Casimir bounds for spins 1/2 and 5/2 on a polyhedron of 4 triangles and 10 quadrilaterals

Sites 1, 2, 6, 10 have spin s = 1/2; sites 3, 4, 5, 7, 8, 9, 11, 12, 13, 14 have spin s = 5/2. H = Σ J Sᵢ·Sⱼ over 26 bonds:
J = 4 on 1–2, 6–10
J = 3 on 1–5, 1–13, 2–3, 2–9, 5–6, 6–7, 9–10, 10–11
J = 1 on 3–4, 3–5, 3–8, 4–5, 4–7, 5–11, 5–12, 7–8, 7–9, 8–9, 9–13, 9–14, 11–12, 11–14, 12–13, 13–14
Bound E₀, the lowest of its 9.7×10⁸ energies, by splitting H into solvable pieces.

Bounds, including those in the coupled state's steps, are rounded outwards (lower ones down, upper ones up). Gaps, the slack and its shares come from the printed numbers.

If H is a sum of pieces, E₀ is at least the sum of their lowest eigenvalues. S(A) sums the spins on the sites A, so S(A)² = Σ s(s+1) + 2Σ Sᵢ·Sⱼ. Two such spins of sizes a and b, coupled to c (written a ⊗ b → c), have S(A)·S(B) = [c(c+1) − a(a+1) − b(b+1)]/2. Images are under the 4 symmetries generated by (1 10)(2 6)(3 7)(4 8)(5 9)(11 13)(12 14) and (1 6)(2 10)(3 11)(4 12)(7 13)(8 14).

Minimizing each bond, E₀ ≥ −2×4×(1/2)×(1/2 + 1) − 8×3×(1/2)×(5/2 + 1) − 16×(5/2)×(5/2 + 1) = −188. That would need S₅·S(1,3,4,6,11,12) = −2×1.75 − 4×8.75 = −38.5, below its minimum −30.

A star is a site with some of its neighbours. A linear program shares the couplings among stars:
  0.5 S₅·S(1,3,4,6,11,12) ≥ −0.5×(5/2)×(11 + 1) = −15; likewise S₉·S(2,7,8,10,13,14)
  0.5 S₃·S(2,4,5,8) ≥ −0.5×(5/2)×(8 + 1) = −11.25; likewise S₇·S(4,6,8,9), S₁₁·S(5,10,12,14) and S₁₃·S(1,9,12,14)
  2 S₁·S(2,5,13) ≥ −2×(1/2)×(11/2 + 1) = −6.5; likewise S₂·S(1,3,9), S₆·S(5,7,10) and S₁₀·S(6,9,11)
  0.5 S₄·S(3,5,7) ≥ −0.5×(5/2)×(15/2 + 1) = −10.625; likewise S₈·S(3,7,9), S₁₂·S(5,11,13) and S₁₄·S(9,11,13)
  0.5 S₁·S(5,13) ≥ −0.5×(1/2)×(5 + 1) = −1.5; likewise S₂·S(3,9), S₆·S(5,7) and S₁₀·S(9,11)
Pairs in several pieces get their full J: 2×2 = 4 on 1–2; 2 + 2×0.5 = 3 on 1–5, 1–13; 2×0.5 = 1 on 3–4, 3–5, 3–8, 4–5 (and pairs equivalent by symmetry). So E₀ ≥ −2×15 − 4×11.25 − 4×6.5 − 4×10.625 − 4×1.5 = −149.5. No weights do better: ⟨Sᵢ·Sⱼ⟩ = −0.25 on 1–2; −1.75 on 1–5; −1.25 on 1–13; −8.375 on 3–4; −6.625 on 3–5, 4–5; −6.25 on 3–8 (and images) obeys all such inequalities at this energy. But it makes S(3,4,5)² = 26.25 + 2×(−8.375 − 2×6.625) = −17, below its minimum 0.75.

Adding triangles:
  2 S₁·S(2,5,13) ≥ −2×(1/2)×(11/2 + 1) = −6.5; likewise S₂·S(1,3,9), S₆·S(5,7,10) and S₁₀·S(6,9,11)
  S₃·S(2,8) ≥ −(5/2)×(3 + 1) = −10; likewise S₇·S(4,6), S₁₁·S(10,14) and S₁₃·S(1,12)
  0.5 S(3,4,5)² ≥ 0.5×(1/2)×(3/2) = 0.375; likewise S(5,11,12)², S(7,8,9)² and S(9,13,14)²
  S₅·S(1,6) ≥ −1×(5/2 + 1) = −3.5; likewise S₉·S(2,10)
Pairs in several pieces get their full J: 2×2 = 4 on 1–2; 2 + 1 = 3 on 1–5, 1–13 (and pairs equivalent by symmetry). Subtract the squares' s(s+1) terms, 6×8.75 = 52.5. So E₀ ≥ −4×6.5 − 4×10 + 4×0.375 − 2×3.5 − 52.5 = −124. Bicliques such as S(1,3)·S(2,5) gain nothing.

S(A)², S(B)² and S(A)·S(B) commute, so mixed pieces are solvable too, bonded or not:
  2 S₁·S(2,5,13) ≥ −2×(1/2)×(11/2 + 1) = −13/2; likewise S₂·S(1,3,9), S₆·S(5,7,10) and S₁₀·S(6,9,11)
  −(27/100) S(1,13)·S(5,11) + (19/200) S(1,13)² + (27/200) S(5,11)² is least at 2 ⊗ 2 → 4: −(27/100)×4 + (19/200)×6 + (27/200)×6 = 3/10 [4 images]
  −(19/100) S₃·S(2,7,9) + (27/200) S(2,7,9)² is least at 5/2 ⊗ 3/2 → 4: −(19/100)×(15/4) + (27/200)×(15/4) = −33/160 [4 images]
  S₄·S(3,5,7) + (23/100) S(3,5,7)² is least at 5/2 ⊗ 9/2 → 2: (−55/4) + (23/100)×(99/4) = −3223/400 [4 images]
  S₁·S(5,13) ≥ −(1/2)×(5 + 1) = −3; likewise S₂·S(3,9), S₆·S(5,7) and S₁₀·S(9,11)
Pairs in several pieces get their full J: 2×2 = 4 on 1–2; 2 + 1 + 27/100 − 27/100 = 3 on 1–5; 27/100 − 27/100 = 0 on 1–11; 2 + 1 + 19/100 − 19/100 = 3 on 1–13; 23/50 + 2×27/100 = 1 on 3–5; 2×23/50 − 2×19/100 − 2×27/100 = 0 on 3–7; 23/50 − 19/100 − 27/100 = 0 on 3–9 (and pairs equivalent by symmetry). Subtract the squares' s(s+1) terms, (23/25)×(3/4) + (53/10)×(35/4) = 9413/200. So E₀ ≥ −4×13/2 + 4×3/10 − 4×33/160 − 4×3223/400 − 4×3 − 9413/200 = −2923/25.

Any state's mean energy bounds E₀ from above. A collinear state with 2, 5, 7, 8, 10, 13, 14 down frustrates 3–4, 7–8, 11–12, 13–14 and gives −12×6.25 − 8×3.75 − 2×1 + 4×6.25 = −82. In a coupled state Sᵢ acts as gᵢS(A) (projection theorem), with g = 1 at first. Joining A to B adds the energy K times the product S(A)·S(B), where K = Σ J gᵢgⱼ over the bonds between them:
  Align S(2,8,14) to 11/2: g = 1/11 for s = 1/2 and 5/11 for s = 5/2.
  Align S(4,6) to 3: g = 1/6 for s = 1/2 and 5/6 for s = 5/2.
  Align S(5,13) to 5: g = 1/2.
  Align S(9,11) to 5: g = 1/2.
  S(2,8,14) with S₃, 11/2 ⊗ 5/2 → 3: product (12 − 35.75 − 8.75)/2 = −16.25, K = 3×(1/11) + 1×(5/11) = 8/11, energy −130/11; g scales by (35.75 − 16.25)/12 = 13/8 and −5/8.
  S₁ with S(5,13), 1/2 ⊗ 5 → 9/2: product (24.75 − 0.75 − 30)/2 = −3, K = 2×3×(1/2) = 3, energy −9; g scales by (0.75 − 3)/24.75 = −1/11 and 12/11.
  S(2,3,8,14) with S₁₀, 3 ⊗ 1/2 → 7/2: product (15.75 − 12 − 0.75)/2 = 1.5, K = 0, energy 0; g scales by (12 + 1.5)/15.75 = 6/7 and 1/7.
  S(1,5,13) with S₇, 9/2 ⊗ 5/2 → 7: product (56 − 24.75 − 8.75)/2 = 11.25, K = 0, energy 0; g scales by (24.75 + 11.25)/56 = 9/14 and 5/14.
  S(1,5,7,13) with S₁₂, 7 ⊗ 5/2 → 9/2: product (24.75 − 56 − 8.75)/2 = −20, K = 2×1×(27/77) = 54/77, energy −1080/77; g scales by (56 − 20)/24.75 = 16/11 and −5/11.
  S(1,5,7,12,13) with S(4,6), 9/2 ⊗ 3 → 3/2: product (3.75 − 24.75 − 12)/2 = −16.5, K = 1×(432/847)×(5/6) + 3×(1/6)×(432/847) + 1×(40/77)×(5/6) + 3×(1/6)×(40/77) = 3488/2541, energy −1744/77; g scales by (24.75 − 16.5)/3.75 = 11/5 and −6/5.
  S(1,4,5,6,7,12,13) with S(9,11), 3/2 ⊗ 5 → 7/2: product (15.75 − 3.75 − 30)/2 = −9, K = 2×1×(1/2)×(432/385) + 1×(1/2)×(8/7) + 1×(−1)×(1/2) = 919/770, energy −8271/770; g scales by (3.75 − 9)/15.75 = −1/3 and 4/3.
  S(1,4,5,6,7,9,11,12,13) with S(2,3,8,10,14), 7/2 ⊗ 7/2 → 0: product (0 − 15.75 − 15.75)/2 = −15.75, K > 1.7043, energy < −26.84.
So E₀ ≤ −130/11 − 9 − 1080/77 − 1744/77 − 8271/770 − 26.84 < −95.07, with S = 0.

method | certified E₀ | relative gap to −106.76
26 bonds | ≥ −188.00 | 76%
+ 190 stars | ≥ −149.50 | 40%
+ 4 triangles | ≥ −124.00 | 16%
+ 10 bicliques | ≥ −124.00 | 16%
20 pieces as above | ≥ −116.92 | 9.5%
best mixed pieces found on pairs, ≤ 6 connected sites, stars or bicliques (0.9 s) | ≥ −114.78 | 7.5%
SDP, ⟨O†O⟩ ≥ 0 for O linear in the spins (28 moments, <0.1 s) | ≥ −148.35 | 39%
SDP, O quadratic (1036 moments, 2 s) | ≥ −108.94 | 2.0%
collinear | ≤ −82.00 | 23%
coupled | ≤ −95.07 | 11%
matrix-product state (80 multiplets kept, S = 0, 3 s) | ≤ −106.76 | 0

Uncertified ⟨Sᵢ·Sⱼ⟩, averaged over images, in the matrix-product state (coupled state in brackets): −0.21 (−0.14) on 1–2, −1.38 (−1.43) on 1–5, −1.35 (−1.48) on 1–13, −2.92 (3.71) on 3–4, −3.12 (−4.60) on 3–5, −7.53 (−7.05) on 3–8, −4.51 (−6.83) on 4–5. The last split's slack, −106.76 + 116.92 = 10.16, divides among its pieces by how far their means in that state (from unrounded correlations) exceed their minima:
piece | mean | minimum | share with images
2 S₁·S(2,5,13) | −5.88 | −6.5 | 24%
−0.19 S₃·S(2,7,9) + 0.135 S(2,7,9)² | 0.38 | −33/160 | 23%
S₄·S(3,5,7) + 0.23 S(3,5,7)² | −7.52 | −8.0575 | 21%
−0.27 S(1,13)·S(5,11) + 0.095 S(1,13)² + 0.135 S(5,11)² | 0.82 | 0.3 | 20%
S₁·S(5,13) | −2.72 | −3 | 11%
Rounding makes the shares total 99%.